Squares of differential operators for a quartic dispersion

(a) On the line, with p = −i d/dx, let H = p⁴ + 3p² + 4x⁴ + 2x². Enclose E₀, the infimum of ⟨H⟩.
(b) As in (a), with H = p⁴ + 3p² + 4x⁴ + 4x².
(c) As in (a), with H = p⁴ + 3p² + 4x⁴ + 6x².

Bounds are rounded outwards (lower ones down, upper ones up). Gaps and percentages come from the rounded numbers as printed.

(a) H is real, so take ψ real. Products are reduced by parts: ∫fψψ′ = −½∫f′ψ², ∫fψ′ψ″ = −½∫f′ψ′² and ∫fψψ″ = ∫(½f″ψ² − fψ′²).

The squares
  ‖ψ″ + (1/3)ψ‖² = ⟨p⁴ − (2/3)p² + 1/9⟩
  4‖x²ψ − (1/2)ψ‖² = ⟨4x⁴ − 4x² + 1⟩
  (11/3)‖ψ′ + (14/11)xψ‖² = ⟨(11/3)p² + (196/33)x² − 14/3⟩
  (2/33)‖xψ‖² = ⟨(2/33)x²⟩
add up to ⟨H − 32/9⟩, so E₀ ≥ 32/9 > 3.55.

Mixing xψ′ into the squares does better:
  ‖ψ″ + 2x²ψ + 2xψ′ + ψ‖² = ⟨p⁴ − 4p² + 4x⁴ − 8x² + 3⟩
  7‖ψ′ + (25/21)xψ‖² = ⟨7p² + (625/63)x² − 25/3⟩
  (5/63)‖xψ‖² = ⟨(5/63)x²⟩
These add up to ⟨H − 16/3⟩, so E₀ ≥ 16/3 > 5.33.

The state e^(−2x²/3) has ⟨p⁴⟩ = 4/3, ⟨p²⟩ = 2/3, ⟨x⁴⟩ = 27/64 and ⟨x²⟩ = 3/8, so E₀ ≤ 4/3 + 2 + 27/16 + 3/4 = 277/48 < 5.78.

The state (1 + x²/2)e^(−x²) has ⟨p⁴⟩ = 105/83, ⟨p²⟩ = 55/83, ⟨x⁴⟩ = 537/1328 and ⟨x²⟩ = 127/332, so E₀ ≤ 105/83 + 165/83 + 537/332 + 127/166 = 1871/332 < 5.64.

So 5.33 ≤ E₀ ≤ 5.64, a gap of 5.6% of the height above the least value of H's Weyl symbol (5.58). Numerically (uncertified) E₀ ≈ 5.582. On the same scale the lower bounds 3.55 and 5.33 miss it by 36% and 4.5%, and the upper bounds 5.78 and 5.64 by 3.5% and 1.0%.

(b) The squares
  ‖ψ″ + (2/3)ψ‖² = ⟨p⁴ − (4/3)p² + 4/9⟩
  4‖x²ψ − (1/3)ψ‖² = ⟨4x⁴ − (8/3)x² + 4/9⟩
  (13/3)‖ψ′ + (16/13)xψ‖² = ⟨(13/3)p² + (256/39)x² − 16/3⟩
  (4/39)‖xψ‖² = ⟨(4/39)x²⟩
add up to ⟨H − 40/9⟩, so E₀ ≥ 40/9 > 4.444.

Mixing xψ′ into the squares does better:
  ‖ψ″ + 2x²ψ + 2xψ′ + ψ‖² = ⟨p⁴ − 4p² + 4x⁴ − 8x² + 3⟩
  7‖ψ′ + (9/7)xψ‖² = ⟨7p² + (81/7)x² − 9⟩
  (3/7)‖xψ‖² = ⟨(3/7)x²⟩
These add up to ⟨H − 6⟩, so E₀ ≥ 6.

The state e^(−3x²/4) has ⟨p⁴⟩ = 27/16, ⟨p²⟩ = 3/4, ⟨x⁴⟩ = 1/3 and ⟨x²⟩ = 1/3, so E₀ ≤ 27/16 + 9/4 + 4/3 + 4/3 = 317/48 < 6.605.

The state (1 + x²/2)e^(−x²) has ⟨p⁴⟩ = 105/83, ⟨p²⟩ = 55/83, ⟨x⁴⟩ = 537/1328 and ⟨x²⟩ = 127/332, so E₀ ≤ 105/83 + 165/83 + 537/332 + 127/83 = 2125/332 < 6.401.

So 6.000 ≤ E₀ ≤ 6.401, a gap of 6.3% of the height above the least value of H's Weyl symbol (6.35). Numerically (uncertified) E₀ ≈ 6.3525. On the same scale the lower bounds 4.444 and 6.000 miss it by 30% and 5.6%, and the upper bounds 6.605 and 6.401 by 4.0% and 0.76%.

(c) The squares
  ‖ψ″ + (1/2)ψ‖² = ⟨p⁴ − p² + 1/4⟩
  4‖x²ψ − (3/8)ψ‖² = ⟨4x⁴ − 3x² + 9/16⟩
  4‖ψ′ + (3/2)xψ‖² = ⟨4p² + 9x² − 6⟩
add up to ⟨H − 83/16⟩, so E₀ ≥ 83/16 > 5.18.

Mixing xψ′ into the squares does better:
  ‖ψ″ + 2x²ψ + 2xψ′ + ψ‖² = ⟨p⁴ − 4p² + 4x⁴ − 8x² + 3⟩
  7‖ψ′ + (39/28)xψ‖² = ⟨7p² + (1521/112)x² − 39/4⟩
  (47/112)‖xψ‖² = ⟨(47/112)x²⟩
These add up to ⟨H − 27/4⟩, so E₀ ≥ 27/4 = 6.75.

The state e^(−3x²/4) has ⟨p⁴⟩ = 27/16, ⟨p²⟩ = 3/4, ⟨x⁴⟩ = 1/3 and ⟨x²⟩ = 1/3, so E₀ ≤ 27/16 + 9/4 + 4/3 + 2 = 349/48 < 7.28.

The state (1 + x²/2)e^(−x²) has ⟨p⁴⟩ = 105/83, ⟨p²⟩ = 55/83, ⟨x⁴⟩ = 537/1328 and ⟨x²⟩ = 127/332, so E₀ ≤ 105/83 + 165/83 + 537/332 + 381/166 = 2379/332 < 7.17.

So 6.75 ≤ E₀ ≤ 7.17, a gap of 5.9% of the height above the least value of H's Weyl symbol (7.08). Numerically (uncertified) E₀ ≈ 7.083. On the same scale the lower bounds 5.18 and 6.75 miss it by 27% and 4.7%, and the upper bounds 7.28 and 7.17 by 2.8% and 1.2%.